Weighted cluster bounds for the t–J model on the kagome lattice at n = 5/6

Spin-½ electrons move on an infinite two-dimensional lattice with sites A, B and C in each cell, and the operators c are projected so that no site is doubly occupied. Each cell's bonds, with the far end's cell offset in brackets, are A–B, A–C, B–C, B–A(1,0), C–A(0,1), B–C(1,−1). Each site has four bonds.

  H = Σ_bonds [−t T_ij + J(S_i·S_j − (1/4) n_i n_j)],

with T_ij = Σ_σ (c†_iσ c_jσ + h.c.), n_i = n_i↑ + n_i↓ and S_i the spin at i. Here t = 1 and J = 0.4. There are n = 5/6 electrons per site, or 5/2 per cell, and e is the ground-state energy per site. How well do clusters of 2 to 10 sites bound e from below?

Bounds are rounded outwards (lower ones down, upper ones up), and a tiny safety margin can shift even round values. Unless stated otherwise, gaps and percentages come from the printed numbers.

Single bonds. First write H as a sum of two-site operators h.
  6 per cell: h = −T_12 + 0.4 S_1·S_2 − 0.1 n_1 n_2. With N = 0 to 2 electrons the lowest levels are 0, −1 and −0.4.
A bond holds N = 5/3 on average, and the cheapest mixture has N = 1 and 2, with weights 1/3 and 2/3, so e ≥ 2 × [1/3 × (−1) + 2/3 × (−0.4)] = −1.2000.

Upper bounds come from trial states. Uncorrelated sites, filled at random, have energy −5/36. A Fermi sea with one fixed spin direction on each site (a net spin of 0.08 per site, densities that differ by up to 0.25 on equivalent sites) gives e ≤ −0.5000. Separate strips holding 8/9 of the bonds, in matrix-product states of bond dimension 120, give e ≤ −0.7549. A gap is the distance from a lower bound to −0.7549, relative to the energy −5/36 + 0.7549 ≈ 0.6160 gained over the uncorrelated sites.

Anderson's clusters. Averaging a ground state over the lattice's symmetries keeps its energy and gives equivalent terms equal means. All sites are equivalent. So if a cluster operator h has the same total coefficient, for each type of term, as one cell of H − μ Σ n_i, then 3e − 2.5μ = ⟨h⟩, which is at least the lowest level λ of h over all sectors of particle number and Sᶻ. Each bound has its own best μ, and a cluster's means refer to a mixture of the lowest states of h with the right density. The table gives the lower bound on e when each total is shared equally, and when the shares are optimized. Sites are named by position, so B10 is site B of cell (1,0).
row | sites | shape | bonds | largest sector | equal weights | optimized | gap | seconds
(a) | A00 B00 C00 | triangle | 3 | 6 | −1.0001 | −1.0001 | 40% | <0.1
(b) | A00 B00 C00 A01 | triangle, one dangling site | 4 | 12 | −1.0514 | −0.9734 | 35% | <0.1
(c) | A01 B01 C01 C10 A11 | two triangles | 6 | 30 | −1.0356 | −0.9276 | 28% | <0.1
(d) | A01 B01 C01 A02 C10 A11 | two triangles, one dangling site | 7 | 90 | −1.0513 | −0.9176 | 26% | 0.2
(e) | A01 B01 C01 A10 B10 C10 A11 | three triangles | 9 | 210 | −1.0025 | −0.8947 | 23% | 0.3
(f) | A01 B01 C01 A02 B02 C10 A11 C11 | two triangles, 6-ring | 10 | 560 | −0.9804 | −0.8994 | 23% | 0.8
(g) | A01 B01 C01 A02 C10 A11 B11 C11 | three triangles, one dangling site | 10 | 560 | −0.9868 | −0.8902 | 22% | 1
(h) | A01 B01 C01 A02 B02 C10 A11 B11 C11 | three triangles, 6-ring | 12 | 1680 | −0.9562 | −0.8821 | 21% | 1
(i) | A01 B01 C01 A10 B10 C10 A11 B11 C11 | four triangles | 12 | 1680 | −0.9640 | −0.8632 | 18% | 0.9
(j) | A01 B01 C01 A02 B02 C10 A11 B11 C11 A12 | four triangles, 6-ring | 14 | 4200 | −0.9300 | −0.8749 | 19% | 7
With equal weights (b), (c), (d) and (e) each lose to some smaller cluster. Optimized, (c) with 5 sites beats every equal-weight row.

Number the sites as listed, from 1. Row (b) has bonds 12 13 23 34. Its optimized weights, at μ = 2.97, round to
  h = −0.12 T_12 − 5.29(T_13 + T_23)/2 − 0.59 T_34 + 0.26 S_1·S_2 + 1.28(S_1·S_3 + S_2·S_3)/2 + 0.86 S_3·S_4 + 0.88 n_1 n_2 − 1.79(n_1 n_3 + n_2 n_3)/2 + 0.31 n_3 n_4 − 4.91(n_1 + n_2)/2 − 3.72 n_3 − 0.28 n_4.
With 0, 1, 2, … electrons the lowest levels are about 0.00, −6.96, −10.12, −10.344, −10.350. The proved minimum gives e ≥ [−10.3501 + 2.97 × 2.5]/3 ≥ −0.9751. A separate certificate, not shown, has less rounded coefficients, and its own minimum over all particle numbers gives −0.9734.

Row (c) has bonds 12 13 23 24 25 45. Its optimized weights, at μ = 1.97, round to
  h = −5.08(T_12 + T_23 + T_24 + T_25)/4 − 0.92(T_13 + T_45)/2 + 2.87(S_1·S_2 + S_2·S_3 + S_2·S_4 + S_2·S_5)/4 − 0.47(S_1·S_3 + S_4·S_5)/2 − 1.27(n_1 n_2 + n_2 n_3 + n_2 n_4 + n_2 n_5)/4 + 0.67(n_1 n_3 + n_4 n_5)/2 − 3.86(n_1 + n_3 + n_4 + n_5)/4 − 2.05 n_2.
The levels are about 0.00, −4.30, −6.65, −7.54, −7.709, −7.704. The proved minimum gives e ≥ [−7.7088 + 1.97 × 2.5]/3 ≥ −0.9280. A separate certificate with less rounded coefficients gives −0.9276.

Row (d) has bonds 12 13 23 25 26 34 56. Its optimized weights, at μ = 2.13, round to
  h = −1.13 T_12 − 0.42 T_13 − 1.37 T_23 − 2.06(T_25 + T_26)/2 − 0.63 T_34 − 0.39 T_56 + 0.61 S_1·S_2 − 0.19 S_1·S_3 + 0.64 S_2·S_3 + 1.42(S_2·S_5 + S_2·S_6)/2 − 0.01 S_3·S_4 − 0.07 S_5·S_6 − 0.63 n_1 n_2 + 0.04 n_1 n_3 − 0.45 n_2 n_3 − 0.23(n_2 n_5 + n_2 n_6)/2 + 0.25 n_3 n_4 + 0.42 n_5 n_6 − 0.31 n_1 − 1.7 n_2 − 1.59 n_3 − 0.71 n_4 − 2.08(n_5 + n_6)/2.
The levels are about 0.00, −3.94, −6.35, −7.51, −8.03, −8.081, −8.060. The proved minimum gives e ≥ [−8.0815 + 2.13 × 2.5]/3 ≥ −0.9189. A separate certificate with less rounded coefficients gives −0.9176.

Row (i) has bonds 12 13 23 26 27 45 46 56 67 78 79 89. In its certificate, at μ = 2.12, h is the sum over rows of the coefficient times the average of the operators.
operators | equal share | mean at equal shares (uncertified) | optimized coefficient, rounded
T_ij, total −6:
  T_12, T_23, T_46, T_56, T_78, T_79 | 1/2 | 0.34 | −2.93
  T_13, T_45, T_89 | 1/4 | 0.24 | −0.39
  T_26, T_27, T_67 | 1/4 | 0.41 | −2.68
S_i·S_j, total 2.4:
  S_1·S_2, S_2·S_3, S_4·S_6, S_5·S_6, S_7·S_8, S_7·S_9 | 1/2 | −0.08 | 1.28
  S_1·S_3, S_4·S_5, S_8·S_9 | 1/4 | −0.57 | 0.03
  S_2·S_6, S_2·S_7, S_6·S_7 | 1/4 | −0.16 | 1.09
n_i n_j, total −0.6:
  n_1 n_2, n_2 n_3, n_4 n_6, n_5 n_6, n_7 n_8, n_7 n_9 | 1/2 | 0.62 | 0.36
  n_1 n_3, n_4 n_5, n_8 n_9 | 1/4 | 0.76 | −0.08
  n_2 n_6, n_2 n_7, n_6 n_7 | 1/4 | 0.51 | −0.88
n_i, total −6.36:
  n_1, n_3, n_4, n_5, n_8, n_9 | 2/3 | 0.88 | −2.27
  n_2, n_6, n_7 | 1/3 | 0.74 | −4.09
The levels are about 0.00, −3.32, −5.53, −6.43, −7.01, −7.46, −7.885, −7.888, −7.893, −7.72. The proved minimum gives e ≥ [−7.8928 + 2.12 × 2.5]/3 ≥ −0.8643. A separate certificate with less rounded coefficients gives −0.8632. Equal weights let ⟨S_1·S_2⟩ exceed ⟨S_1·S_3⟩ by 0.49, and the optimum brings both to about −0.19.

Reweighting (i) gains 0.1008, or 48% of its gap at equal weights. By the unrounded bounds of separate runs, reweighting only S_i·S_j gives 79% of that gain, only n_i gives 28%, only n_i n_j gives 27% and only T_ij gives 19%. Reweighting all but S_i·S_j gives 47%, all but n_i gives 99%, all but n_i n_j gives over 99% and all but T_ij gives 91%.

The gap 0.1083 of (i) splits among the terms of H by the difference of their uncertified means:
term | coefficient per site | mean in the bound | in the best trial state | part of the gap
T_ij | −2 | 0.2865 | 0.2442 | 0.085
S_i·S_j | 0.8 | −0.1942 | −0.1641 | 0.024
n_i n_j | −0.2 | 0.6739 | 0.6766 | −0.001

Result: −0.8632 ≤ e ≤ −0.7549, a gap of 18%. The lower bound comes from the separate certificate for row (i). The best mean-field energy found, −0.5000, is too high by 0.2549 to 0.3632.